Solvable potentials from below for a quartic-plus-octic potential in three dimensions

(a) A particle in three dimensions has H = −∇² + V with V = 4r⁸ + r⁴/2 (ħ²/2m = 1). E₀ < E₁ < … are its levels among radial states. Bound the first levels from below, each by its own solvable potential, and enclose the spacing E₁ − E₀.
(b) As in (a), with V = 4r⁸ + r⁴.

Bounds are rounded outwards (lower ones down, upper ones up). Percentages and bounds on E₁ − E₀ come from the rounded numbers as printed.

(a) Here ∇²ψ = ψ″ + 2ψ′/r, with weight r².

By the min–max principle, V ≥ V₀ + C everywhere puts each level at least C above the matching level of V₀. The best V₀ can differ for each n.

Level n = 0. The harmonic potential V₀ = 4r² has levels eₙ = 2(4n + 3). Since
  V − V₀ + 69/40 = 4r⁸ + r⁴/2 − 4r² + 69/40 = 4(r⁴ − 3/8)² + (7/2)(r² − 4/7)² + 11/560 ≥ 0
min–max gives E₀ ≥ 6 − 69/40 = 171/40.

Level n = 1. The harmonic potential V₀ = 16r² has levels eₙ = 4(4n + 3). Since
  V − V₀ + 58/5 = 4r⁸ + r⁴/2 − 16r² + 58/5 = 4(r⁴ − 7/8)² + (15/2)(r² − 16/15)² + 1/240 ≥ 0
min–max gives E₁ ≥ 28 − 58/5 = 82/5.

Level n = 2. The harmonic potential V₀ = 25r² has levels eₙ = 5(4n + 3). Since
  V − V₀ + 22 = 4r⁸ + r⁴/2 − 25r² + 22 = r²(r² − 1)²(4r² + 8) + (99/8)(r² − 4/3)² + r⁴/8 ≥ 0
min–max gives E₂ ≥ 55 − 22 = 33.

Upper bounds. The eigenvalues of H on any two-dimensional subspace, its Ritz values, lie above E₀ and E₁ in turn. Take φ = e^(−5r²/2) and the orthogonal χ = (r² − 3/10)φ. Matrix elements are taken as (g, Hh) = ∫(g′h′ + Vgh). Averaging over the normalized φ², ⟨rⁿ⁺²⟩/⟨rⁿ⟩ = (n + 3)/10, so ⟨r²⟩ = 3/10, ⟨r⁴⟩ = 3/20, ⟨r⁶⟩ = 21/200, ⟨r⁸⟩ = 189/2000, ⟨r¹⁰⟩ = 2079/20000 and ⟨r¹²⟩ = 27027/200000. Then
  (φ, Hφ) = ⟨4r⁸ + r⁴/2 + 25r²⟩ = 189/500 + 3/40 + 15/2 = 7953/1000
  (φ, Hχ) = ⟨4r¹⁰ − 6r⁸/5 + r⁶/2 + 497r⁴/20 − 35r²/2⟩ = 2079/5000 − 567/5000 + 21/400 + 1491/400 − 21/4 = −2919/2500
  (χ, Hχ) = ⟨4r¹² − 12r¹⁰/5 + 43r⁸/50 + 247r⁶/10 − 6991r⁴/200 + 49r²/4⟩ = 27027/50000 − 6237/25000 + 8127/100000 + 5187/2000 − 20973/4000 + 147/40 = 69879/50000
  ‖χ‖² = ⟨r⁴ − 3r²/5 + 9/100⟩ = 3/20 − 9/50 + 9/100 = 3/50
The Ritz values solve (E − 7953/1000)(E − 23293/1000) = 2840187/125000, so E₀ ≤ 15623/1000 − √((767/100)² + 2840187/125000) < 6.6 and E₁ ≤ 15623/1000 + √((767/100)² + 2840187/125000) < 24.7.

So 4.2 ≤ E₀ ≤ 6.6 and 16.4 ≤ E₁ ≤ 24.7, which gives 9.8 ≤ E₁ − E₀ ≤ 20.5. Numerically (not certified) the levels are 6.44, 23.23 and 47.33, so the lower bounds 4.2, 16.4 and 33.0 miss by 13%, 41% and 85% of the first spacing.

(b) Level n = 0. The harmonic potential V₀ = 4r² has levels eₙ = 2(4n + 3). Since
  V − V₀ + 13/8 = 4r⁸ + r⁴ − 4r² + 13/8 = (r² − 1/2)²(4r⁴ + 4r² + 2) + 2(r² − 3/4)² ≥ 0
min–max gives E₀ ≥ 6 − 13/8 = 35/8.

Level n = 1. The harmonic potential V₀ = 16r² has levels eₙ = 4(4n + 3). Since
  V − V₀ + 89/8 = 4r⁸ + r⁴ − 16r² + 89/8 = (r² − 1)²(4r⁴ + 8r² + 5) + 8(r² − 7/8)² ≥ 0
min–max gives E₁ ≥ 28 − 89/8 = 135/8.

Level n = 2. The harmonic potential V₀ = 25r² has levels eₙ = 5(4n + 3). Since
  V − V₀ + 1023/50 = 4r⁸ + r⁴ − 25r² + 1023/50 = 4(r⁴ − 5/4)² + 11(r² − 25/22)² + 3/550 ≥ 0
min–max gives E₂ ≥ 55 − 1023/50 = 1727/50.

Upper bounds. Take φ = e^(−5r²/2) and the orthogonal χ = (r² − 3/10)φ. Averaging over the normalized φ², ⟨rⁿ⁺²⟩/⟨rⁿ⟩ = (n + 3)/10, so ⟨r²⟩ = 3/10, ⟨r⁴⟩ = 3/20, ⟨r⁶⟩ = 21/200, ⟨r⁸⟩ = 189/2000, ⟨r¹⁰⟩ = 2079/20000 and ⟨r¹²⟩ = 27027/200000. Then
  (φ, Hφ) = ⟨4r⁸ + r⁴ + 25r²⟩ = 189/500 + 3/20 + 15/2 = 2007/250
  (φ, Hχ) = ⟨4r¹⁰ − 6r⁸/5 + r⁶ + 247r⁴/10 − 35r²/2⟩ = 2079/5000 − 567/5000 + 21/200 + 741/200 − 21/4 = −711/625
  (χ, Hχ) = ⟨4r¹² − 12r¹⁰/5 + 34r⁸/25 + 122r⁶/5 − 3491r⁴/100 + 49r²/4⟩ = 27027/50000 − 6237/25000 + 3213/25000 + 1281/500 − 10473/2000 + 147/40 = 17751/12500
  ‖χ‖² = ⟨r⁴ − 3r²/5 + 9/100⟩ = 3/20 − 9/50 + 9/100 = 3/50
The Ritz values solve (E − 2007/250)(E − 5917/250) = 337014/15625, so E₀ ≤ 1981/125 − √((391/50)² + 337014/15625) < 6.8 and E₁ ≤ 1981/125 + √((391/50)² + 337014/15625) < 25.0.

So 4.3 ≤ E₀ ≤ 6.8 and 16.8 ≤ E₁ ≤ 25.0, which gives 10.0 ≤ E₁ − E₀ ≤ 20.7. Numerically (not certified) the levels are 6.60, 23.57 and 47.82, so the lower bounds 4.3, 16.8 and 34.5 miss by 14%, 40% and 78% of the first spacing.